Bounds from closed walks for the Hubbard model on the honeycomb bilayer at n = 1

Spin-½ electrons move on an infinite two-dimensional lattice with sites A, B, C and D in each cell. Each cell's bonds, with the far end's cell offset in brackets, are of two types:
  α: A–B, C–D, B–A(1,0), D–C(1,0), B–A(0,1), D–C(0,1)
  β (between the layers): A–C, B–D
Each site has four bonds.

  H = −Σ_bonds t T_ij + Σ_sites U d_i,

with T_ij = Σ_σ (c†_iσ c_jσ + h.c.), n_i = n_i↑ + n_i↓ and d_i = n_i↑ n_i↓. Here t = 1 and U = 8. There is n = 1 electron per site, and e is the ground-state energy per site. What do closed walks prove about e and ⟨d⟩?

Bounds are rounded outwards (lower ones down, upper ones up). Gaps come from the printed bounds.

The Langer–Mattis bound. The lattice is bipartite, with A and D on one side and B and C on the other, so averaging over particle–hole conjugation makes every ⟨n_iσ⟩ = ½. Then b_iσ = (2n_i,−σ − 1)c_iσ has {b, b†} = 1 and ⟨{c, b†}⟩ = 0, so c and b obey Pauli's principle as two orbitals would. Since d = (c†b + b†c)/4 + n_σ/2, H is quadratic in them apart from U/4 per site, and a level ε of the hopping matrix gives the block [[ε, 1], [1, 0]] for each spin. Filling the negative levels gives
  e ≥ 2 − avg √(ε² + 4),
where avg is the mean over that matrix's spectrum. The Fermi sea in a staggered magnetic field ±Δ has ⟨d_i⟩ = ¼ − m_i², m_i being its staggered shift of ⟨n_i↑⟩. With |U|m² ≥ 2Δm − Δ²/|U|,
  e ≤ 2 + Δ²/8 − avg √(ε² + Δ²).

At wave vector k the levels solve ε⁴ − (8 + 4 cos k₁ + 4 cos k₂ + 4 cos(k₁ − k₂))ε² + 10 + 12 cos k₁ + 12 cos k₂ + 2 cos 2k₁ + 4 cos(k₁ + k₂) + 12 cos(k₁ − k₂) + 2 cos 2k₂ + 4 cos(2k₁ − k₂) + 4 cos(k₁ − 2k₂) + 2 cos(2k₁ − 2k₂) = 0. Let w count the walks of j steps to each site. Then Σw², averaged over the start, is M_2j = avg ε^2j.
  From A (and likewise B, C and D), by j:
    1: 1 on B(−1,0), B(0,−1), B, C. Σw² = 4.
    2: 4 on A; 2 on D(−1,0), D(0,−1), D; 1 on A(−1,0), A(−1,1), A(0,−1), A(0,1), A(1,−1), A(1,0). Σw² = 34.
    3: 10 on C; 8 on B(−1,0), B(0,−1), B; 3 on C(−1,0), C(−1,1), C(0,−1), C(0,1), C(1,−1), C(1,0); 2 on B(−1,−1), B(−1,1), B(1,−1); 1 on B(−2,0), B(−2,1), B(0,−2), B(0,1), B(1,−2), B(1,0). Σw² = 364.
    4: 34 on A; 24 on 3 sites; 14 on 6 sites; 8 on 3 sites; 4 on 6 sites; 2 on 6 sites; 1 on 6 sites. Σw² = 4378.
    5: 106 on C; 86 on 3 sites; 50 on 6 sites; 38 on 3 sites; 21 on 6 sites; 10 on 6 sites; 5 on 6 sites; 3 on 6 sites; 2 on 3 sites; 1 on 6 sites. Σw² = 56224.
    6: 364 on A; 292 on 3 sites; 195 on 6 sites; 148 on 3 sites; 86 on 6 sites; 54 on 6 sites; 30 on 6 sites; 18 on 6 sites; 12 on 3 sites; 6 on 6 sites; 3 on 12 sites; 1 on 6 sites. Σw² = 752128.
So M_2 = 4, M_4 = 34, M_6 = 364, M_8 = 4378, M_10 = 56224 and M_12 = 752128.

In x = ε², the square root has negative even derivatives and positive odd ones. So Gauss's quadrature overestimates its mean, and Radau's, with an extra node at x = 0, underestimates it.
  One Gauss node, at M_2: e ≥ 2 − √(4 + 4) ≥ −0.8285.
  One Radau node, at M_4/M_2 = 8.5 with weight M_2²/M_4 = 8/17, and Δ = 3.6: 2 + 1.62 − (9/17) × 3.6 − (8/17)√(8.5 + 12.96) gives e ≤ −0.4658.
More nodes are zeros of the orthogonal polynomials P_(j+1) = εP_j − a_j P_(j−1), with a_j = 4, 4.5, 25/6, 334/75, 13974/4175, ≈4.8135. Numbers marked ≈ are rounded from exact fractions, which the later steps use. An equation with ≈ has rounded coefficients, and the nodes solve the exact one. Each sum is of weight × square root, and its bound is certified from unrounded values.
  Gauss, to M_6: 3x² − 38x + 50 = 0 at 1.49139 and 11.17528; 0.74095 × 2.34337 + 0.25905 × 3.89555 ≈ 2.74546, so e ≥ −0.7455.
  Radau, to M_8, Δ = 3.6: 25x² − 428x + 1363 = 0 at 4.22946 and 12.89054; 0.36757 × 3.60000 + 0.47943 × 4.14602 + 0.15300 × 5.08434 ≈ 4.08888, so e ≤ −0.4688.
  Gauss, to M_10: 167x³ − 3418x² + 16185x − 9316 = 0 at 0.66630, 6.11956 and 13.68121; 0.54274 × 2.16016 + 0.34616 × 3.18113 + 0.11110 × 4.20490 ≈ 2.74075, so e ≥ −0.7408.
  Radau, to M_12, Δ = 3.6: x³ − 25.281x² + 179.32x − 318.22 ≈ 0 at 2.67934, 8.31117 and 14.29008; 0.30313 × 3.60000 + 0.40312 × 3.95466 + 0.21371 × 4.61207 + 0.08004 × 5.22016 ≈ 4.08894, so e ≤ −0.4689.
Walks of 16, 24 or 32 steps give −0.7404 ≤ e ≤ −0.4689, in <0.1 s. By Radau's rule the lower formula is at most −0.7403.

Anderson's bound instead spreads one cell of H − μN over equivalent terms of an operator h on the sites A00 B00 C00 D00 A01 A10, numbered from 1, and takes its lowest level over all particle numbers. Sites are named by position, so B10 is site B of cell (1,0). The best weights, at μ = 4.04, round to
  h = −2.14 T_12 − 3.67(T_25 + T_26)/2 − 0.19 T_34 − 0.25 T_13 − 1.75 T_24 + 2.58 d_1 + 25.86 d_2 + 0.24 d_3 + 1.27 d_4 + 2.05(d_5 + d_6)/2 − 1.31 n_1 − 12.96 n_2 − 0.15 n_3 − 0.66 n_4 − 1.08(n_5 + n_6)/2.
With 0, 1, 2, … electrons the lowest levels are about 0.00, −14.05, −17.30, −18.13, −18.70, −19.13, −19.346, −19.19, −18.81, −18.30, −17.52, −14.31, −0.32. The proved minimum gives e ≥ [−19.3457 + 4.04 × 4]/4 ≥ −0.7965. A separate certificate, not shown, has less rounded coefficients, and its own minimum over all particle numbers gives −0.7964.
Below, U varies, and the best bounds' gap is relative to |upper bound|.
U | Langer–Mattis | cluster | upper bound | gap
2 | −1.2842 | −1.5616 | −1.1625 | 10%
4 | −1.0438 | −1.2349 | −0.8112 | 29%
8 | −0.7404 | −0.7964 | −0.4689 | 58%
16 | −0.4491 | −0.3978 | −0.2456 | 62%
32 | −0.2424 | −0.1816 | −0.1244 | 46%
The cluster is better at U = 16 and 32. At large U the two formulas tend to −8/|U| and −4/|U|.

Thus, at U = 8, −0.7404 ≤ e ≤ −0.4689. The lower bound comes from walks of 32 steps, by a separate certificate that is not shown. Since e is concave in U with slope ⟨d⟩, the chord to U = 32 gives ⟨d⟩ ≥ (−0.1816 + 0.4689)/24 ≥ 0.011, and that to U = 2 gives ⟨d⟩ ≤ (−0.4689 + 1.2842)/6 ≤ 0.136. Uncertified, the lower formula's slope is 0.056, and a mean-field state with about the energy of the upper bound has 0.052.